Casimir bounds for Mn₁₂Ni as an elongated hexagonal pyramid

Sites 1…12 are Mn²⁺ (s = 5/2); site 13 is Ni²⁺ (s = 1). H = Σ J Sᵢ·Sⱼ over 24 bonds (model values, cm⁻¹):
J = 3 on the path 1–2–…–6, the path 7–8–…–12, 1–6, 1–7, 2–8, 3–9, 4–10, 5–11, 6–12, 7–12
J = 2 on 1–13, 2–13, 3–13, 4–13, 5–13, 6–13
Bound E₀, the lowest of its 6.5×10⁹ energies, by splitting H into solvable pieces.

Bounds, including those in the coupled state's steps, are rounded outwards (lower ones down, upper ones up). Gaps, the slack and its shares come from the printed numbers.

If H is a sum of pieces, E₀ is at least the sum of their lowest eigenvalues. S(A) sums the spins on the sites A, so S(A)² = Σ s(s+1) + 2Σ Sᵢ·Sⱼ. Two such spins of sizes a and b, coupled to c (written a ⊗ b → c), have S(A)·S(B) = [c(c+1) − a(a+1) − b(b+1)]/2. Images are under the 12 symmetries generated by (2 6)(3 5)(8 12)(9 11) and (1 2 3 4 5 6)(7 8 9 10 11 12).

Minimizing each bond, E₀ ≥ −18×3×(5/2)×(5/2 + 1) − 6×2×1×(5/2 + 1) = −514.5. That would need S₁·S(2,6,7,13) = −3×8.75 − 3.5 = −29.75, below its minimum −23.75.

A star is a site with some of its neighbours. A linear program shares the couplings among stars:
  0.5 S₁₃·S(1…6) ≥ −0.5×1×(15 + 1) = −8
  1.5 S₁·S(2,6,7,13) ≥ −1.5×(5/2)×(17/2 + 1) = −35.625 [6 images]
  1.5 S₇·S(1,8,12) ≥ −1.5×(5/2)×(15/2 + 1) = −31.875 [6 images]
Pairs in several pieces get their full J: 2×1.5 = 3 on 1–2, 1–7, 7–8; 1.5 + 0.5 = 2 on 1–13 (and pairs equivalent by symmetry). So E₀ ≥ −8 − 6×35.625 − 6×31.875 = −413. No weights do better: ⟨Sᵢ·Sⱼ⟩ = −89/12 on 1–2, 1–6, 2–3, 3–4, 4–5, 5–6; −6.25 on 1–7, 2–8, 3–9, 4–10, 5–11, 6–12; −8/3 on 1–13, 2–13, 3–13, 4–13, 5–13, 6–13; −7.5 on 7–8, 7–12, 8–9, 9–10, 10–11, 11–12 obeys all such inequalities at this energy. But it makes S(1,2,13)² = 19.5 + 2×(−89/12 − 2×8/3) = −6, below its minimum 0.

Adding triangles:
  0.5 S₁·S(2,6,7) ≥ −0.5×(5/2)×(15/2 + 1) = −10.625; likewise S₂·S(1,3,8), S₃·S(2,4,9), S₄·S(3,5,10), S₅·S(4,6,11) and S₆·S(1,5,12)
  1.5 S₇·S(1,8,12) ≥ −1.5×(5/2)×(15/2 + 1) = −31.875 [6 images]
  0.5 S₁·S(2,7) ≥ −0.5×(5/2)×(5 + 1) = −7.5 [12 images]
  0.5 S(1,2,13)² ≥ 0; likewise S(1,6,13)², S(2,3,13)², S(3,4,13)², S(4,5,13)² and S(5,6,13)²
Pairs in several pieces get their full J: 1 + 4×0.5 = 3 on 1–2; 1.5 + 3×0.5 = 3 on 1–7; 2×1 = 2 on 1–13; 2×1.5 = 3 on 7–8 (and pairs equivalent by symmetry). Subtract the squares' s(s+1) terms, 6×8.75 + 3×2 = 58.5. So E₀ ≥ −6×10.625 − 6×31.875 − 12×7.5 − 58.5 = −403.5. Bicliques such as S(1,3)·S(2,13) gain nothing.

S(A)², S(B)² and S(A)·S(B) commute, so mixed pieces are solvable too, bonded or not:
  (131/100) S₁·S(2,6,7,13) + (39/200) S(2,6,7,13)² is least at 5/2 ⊗ 15/2 → 5: (131/100)×(−85/4) + (39/200)×(255/4) = −493/32 [6 images]
  −(1/50) S(1,13)·S(3,8,9) + (1/200) S(1,13)² + (1/100) S(3,8,9)² is least at 7/2 ⊗ 7/2 → 7: −(1/50)×(49/4) + (1/200)×(63/4) + (1/100)×(63/4) = −7/800 [12 images]
  −(1/100) S(1,13)·S(7,8,12) + (1/200) S(1,13)² + (1/200) S(7,8,12)² is least at 3/2 ⊗ 3/2 → 3: −(1/100)×(9/4) + (1/200)×(15/4) + (1/200)×(15/4) = 3/200 [6 images]
  −(1/25) S₁₃·S(1,7,8,9) + (1/100) S(1,7,8,9)² is least at 1 ⊗ 2 → 3: −(1/25)×2 + (1/100)×6 = −1/50 [12 images]
  (19/100) S₁·S(2,6,7) − (7/40) S(2,6,7)² is least at 5/2 ⊗ 15/2 → 5: (19/100)×(−85/4) − (7/40)×(255/4) = −2431/160 [6 images]
  (143/100) S₇·S(1,8,12) − (1/40) S(1,8,12)² is least at 5/2 ⊗ 15/2 → 5: (143/100)×(−85/4) − (1/40)×(255/4) = −5117/160 [6 images]
  −(1/25) S₇·S₁₃ ≥ −(1/25)×(5/2)×1 = −1/10; likewise S₈·S₁₃, S₉·S₁₃, S₁₀·S₁₃, S₁₁·S₁₃ and S₁₂·S₁₃
Pairs in several pieces get their full J: 2×131/100 + 2×19/100 = 3 on 1–2; 39/100 − 2×1/50 − 7/20 = 0 on 1–3; 143/100 + 131/100 + 19/100 + 4×1/50 − 1/100 = 3 on 1–7; 39/100 + 2×1/50 − 1/100 − 1/50 − 1/20 − 7/20 = 0 on 1–8; 1/50 − 1/50 = 0 on 1–9; 131/100 + 2×39/100 + 3×1/100 − 2×1/50 − 2×1/25 = 2 on 1–13; 2×143/100 + 6×1/50 + 2×1/100 = 3 on 7–8; 2×1/50 + 1/100 − 1/20 = 0 on 7–9; 39/100 − 3×1/100 − 4×1/50 − 7×1/25 = 0 on 7–13 (and pairs equivalent by symmetry). Subtract the squares' s(s+1) terms, (93/100)×(35/4) + (63/50)×2 = 4263/400. So E₀ ≥ −6×493/32 − 12×7/800 + 6×3/200 − 12×1/50 − 6×2431/160 − 6×5117/160 − 6×1/10 − 4263/400 = −387.

Any state's mean energy bounds E₀ from above. A collinear state with 2, 4, 6, 7, 9, 11 down frustrates 1–13, 3–13, 5–13 and gives −18×18.75 − 3×5 + 3×5 = −337.5. In a coupled state Sᵢ acts as gᵢS(A) (projection theorem), with g = 1 at first. Joining A to B adds the energy K times the product S(A)·S(B), where K = Σ J gᵢgⱼ over the bonds between them:
  Align S(1,3) to 5: g = 1/2.
  Align S(2,7,9) to 15/2: g = 1/3.
  Align S(4,6) to 5: g = 1/2.
  Align S(5,10,12) to 15/2: g = 1/3.
  S(5,10,12) with S₁₁, 15/2 ⊗ 5/2 → 5: product (30 − 63.75 − 8.75)/2 = −21.25, K = 3×3×(1/3) = 3, energy −63.75; g scales by (63.75 − 21.25)/30 = 17/12 and −5/12.
  S(1,3) with S(5,10,11,12), 5 ⊗ 5 → 10: product (110 − 30 − 30)/2 = 25, K = 0, energy 0; g scales by 1/2 and 1/2.
  S(1,3,5,10,11,12) with S₁₃, 10 ⊗ 1 → 10: product (110 − 110 − 2)/2 = −1, K = 2×2×(1/4) + 2×(17/72) = 53/36, energy −53/36; g scales by (110 − 1)/110 = 109/110 and 1/110.
  S(2,7,9) with S₈, 15/2 ⊗ 5/2 → 5: product (30 − 63.75 − 8.75)/2 = −21.25, K = 3×3×(1/3) = 3, energy −63.75; g scales by (63.75 − 21.25)/30 = 17/12 and −5/12.
  S(2,7,8,9) with S(4,6), 5 ⊗ 5 → 10: product (110 − 30 − 30)/2 = 25, K = 0, energy 0; g scales by 1/2 and 1/2.
  S(1,3,5,10,11,12,13) with S(2,4,6,7,8,9), 10 ⊗ 10 → 0: product (0 − 110 − 110)/2 = −110, K > 2.12021, energy < −233.22.
So E₀ ≤ −2×63.75 − 53/36 − 233.22 < −362.19, with S = 0.

method | certified E₀ | relative gap to −374.71
24 bonds | ≥ −514.50 | 37%
+ 147 stars | ≥ −413.00 | 10%
+ 6 triangles | ≥ −403.50 | 7.7%
+ 12 bicliques | ≥ −403.50 | 7.7%
54 pieces as above | ≥ −387.00 | 3.3%
best mixed pieces found on pairs, ≤ 6 connected sites, stars or bicliques (0.1 s) | ≥ −386.36 | 3.1%
SDP, ⟨O†O⟩ ≥ 0 for O linear in the spins (12 moments, <0.1 s) | ≥ −474.17 | 27%
SDP, O quadratic (322 moments, 0.3 s) | ≥ −375.39 | 0.18%
collinear | ≤ −337.50 | 9.9%
coupled | ≤ −362.19 | 3.3%
matrix-product state (80 multiplets kept, S = 0, 2 s) | ≤ −374.71 | 0

Uncertified ⟨Sᵢ·Sⱼ⟩, averaged over images, in the matrix-product state (coupled state in brackets): −6.77 (−6.56) on 1–2, −6.94 (−6.65) on 1–7, −0.33 (−0.25) on 1–13, −6.88 (−6.75) on 7–8. The last split's slack, −374.71 + 387 = 12.29, divides among its pieces by how far their means in that state (from unrounded correlations) exceed their minima:
piece | mean | minimum | share with images
1.43 S₇·S(1,8,12) − 0.025 S(1,8,12)² | −31.17 | −5117/160 | 40%
0.19 S₁·S(2,6,7) − 0.175 S(2,6,7)² | −14.754 | −2431/160 | 21%
1.31 S₁·S(2,6,7,13) + 0.195 S(2,6,7,13)² | −15.03 | −493/32 | 18%
−0.04 S₁₃·S(1,7,8,9) + 0.01 S(1,7,8,9)² | 0.070 | −0.02 | 9%
−0.02 S(1,13)·S(3,8,9) + 0.005 S(1,13)² + 0.01 S(3,8,9)² | 0.043 | −7/800 | 5%
−0.04 S₇·S₁₃ | 0.0001 | −0.1 | 5%
−0.01 S(1,13)·S(7,8,12) + 0.005 S(1,13)² + 0.005 S(7,8,12)² | 0.051 | 0.015 | 2%